The Hartree–Fock weight in cycl[3.3.3]azine, from energy moments

Cycl[3.3.3]azine, C₁₂H₉N, has the SMILES C1=CC2=CC=CC3=CC=CC(=C1)N23, whose order numbers its heavy atoms. It is held planar, with these (y, z) in Å and their images under y → −y: C1 (2.43, 1.40), C2 (2.44, 0.02), C3 (1.22, −0.71), C4 (1.20, −2.12), C5 (0, −2.81), C10 (−1.23, 2.10), C11 (0, 1.41), N13 (0, 0). Hydrogens lie on the outer bisectors, with C–H = 1.09 Å. Ĥ is the Coulomb Hamiltonian of 14 π electrons (74 more are frozen) in 10 orbitals: π₁² π₂² π₃² π₄² π₅² π₆² π₇² of Hartree–Fock (RHF) in 6-31G, and the lowest 3 of the 6 virtual π combinations closest to the STO-3G space. Its rounded integrals define a finite-basis problem, not the continuum one. Energies are in mEh, with totals counted from E(RHF) = −513.874 Eh. The Fock levels are π₁ −629 (46% on N13), π₂ −471, π₃ −469 (17% each on C2 and C8), π₄ −413 (28% on N13), π₅ −349, π₆ −349, π₇ −192, π₈ 136 (19% on N13), π₉ 203 and π₁₀ 203. Percentages are uncertified weights of orbitals on atoms and, below, of vectors in excitations i → a of the RHF determinant (only the largest are listed).

ψ is the lowest of 2510 ¹A₁ states (in C₂v), with energy E₀. Bound w = |⟨Φ|ψ⟩|², for the RHF determinant Φ, from its Lanczos coefficients a_k (diagonal) and b_k, which encode its energy moments, and a sharp floor under the second level. Bounds are rounded outwards. Widths are taken from the printed bounds; other table entries, intermediate steps and diagnostics use unrounded values.

As exceptions, (V/D)², the share of the variance and the share of the slack come from the printed numbers.

The second ¹A₁ level (72% π₇ → π₉), rounded down, is β = 174. A verified Cholesky factorization of Ĥ − β plus a rank-one term proves that only ψ lies below it (this step needs the whole matrix, and is not timed below). So w is Φ's whole weight below 174. These are the heaviest excitations in ψ, each with the norm V and mean energy D of its part of ĤΦ, and the first-order weight (V/D)² (all uncertified):
excitation | coupling V | energy D | (V/D)² | weight in ψ
π₇² → π₁₀² | 43 | 490 | 0.0077 | 0.0058
π₇² → π₉² | 43 | 491 | 0.0077 | 0.0056
π₅ π₇ → π₈ π₉ | 43 | 599 | 0.0052 | 0.0041
π₆ π₇ → π₈ π₁₀ | 42 | 595 | 0.0050 | 0.0041
π₄² → π₈² | 48 | 719 | 0.0045 | 0.0037

Their V² make up 23% of the variance, b₁² = 206.71². With a₁ = 0, Cantelli's inequality gives w ≥ 174²/(174² + 206.71²) ≈ 0.414. Next, a₂ = 917.03, so the Ritz values are 458.515 ∓ √(458.515² + 206.71²) = −44.44 and 961.47. As E₀ is below the first, averaging (Ĥ − 961.47)² in Φ gives w ≤ (206.71² + 961.47²)/1005.91² ≈ 0.956 (Gauss). For the other side, the pivots of the Lanczos matrix minus β start from d₁ = −174, with d₂ = 917.03 − 174 + 206.71²/174 = 988.6. Closing the chain with a* = β + b₂²/d₂ = 174 + 372.86²/988.6 = 314.6 makes β an eigenvalue, with the levels −68.6, 174 and 1126.3 (Gauss–Radau) and the lowest eigenvector (1, −0.3319, 0.3229). No spectrum with these moments has less weight below β (Chebyshev–Markov–Stieltjes), so w ≥ 1/(1 + 0.3319² + 0.3229²) ≈ 0.823.

Repeating this for 9 steps (34 ms to find a_k and b_k), the lowest levels also enclose E₀ (Lehmann, Ritz). The last column uses the uncertified w = 0.93221:
k | a_k | b_k | d_k | a* | E₀ ≥ | E₀ ≤ | w ≥ | w ≤ | width/(1 − w)
1 | 0 | 207 | −174 | −72 | −245.6 | 0 | 0.414 | 1 | 8.6
2 | 917 | 373 | 989 | 315 | −68.7 | −44.4 | 0.823 | 0.956 | 2.0
3 | 1377 | 648 | 1063 | 569 | −54.3 | −49.1 | 0.906 | 0.943 | 0.55
4 | 1511 | 801 | 942 | 856 | −52.1 | −50.4 | 0.922 | 0.938 | 0.24
5 | 1893 | 864 | 1038 | 893 | −51.42 | −50.86 | 0.9286 | 0.9347 | 0.090
6 | 1798 | 812 | 905 | 903 | −51.23 | −51.03 | 0.9306 | 0.9332 | 0.038
7 | 1902 | 768 | 999 | 764 | −51.157 | −51.097 | 0.93161 | 0.93250 | 0.013
8 | 1820 | 741 | 1055 | 694 | −51.131 | −51.114 | 0.93200 | 0.93229 | 0.0043
9 | 1892 | 808 | 1198 | 719 | −51.1229 | −51.1181 | 0.932143 | 0.932230 | 0.0013

At k = 3, 71% of the slack is in the lower bound, whose spectrum puts 0.050 at 174. The true second level has 1.7×10⁻⁶, and the heaviest excited levels have 0.0079 at 259 (57% π₇² → π₈²), 0.0052 at 284 (38% π₄ → π₈) and 0.0029 at 473 (22% π₇² → π₁₀²), uncertified. Lowering β to 61 or −6 would leave w ≥ 0.829 or 0.523. Knowing E₀ = −51.12 would give Eckart's w ≥ 174/225.12 ≈ 0.772, and Gordon's w ≤ 1/(1 + (51.12/206.71)²) ≈ 0.943, and then [0.915, 0.936] at k = 2, [0.9283, 0.9333] at k = 3 and [0.9309, 0.9326] at k = 4.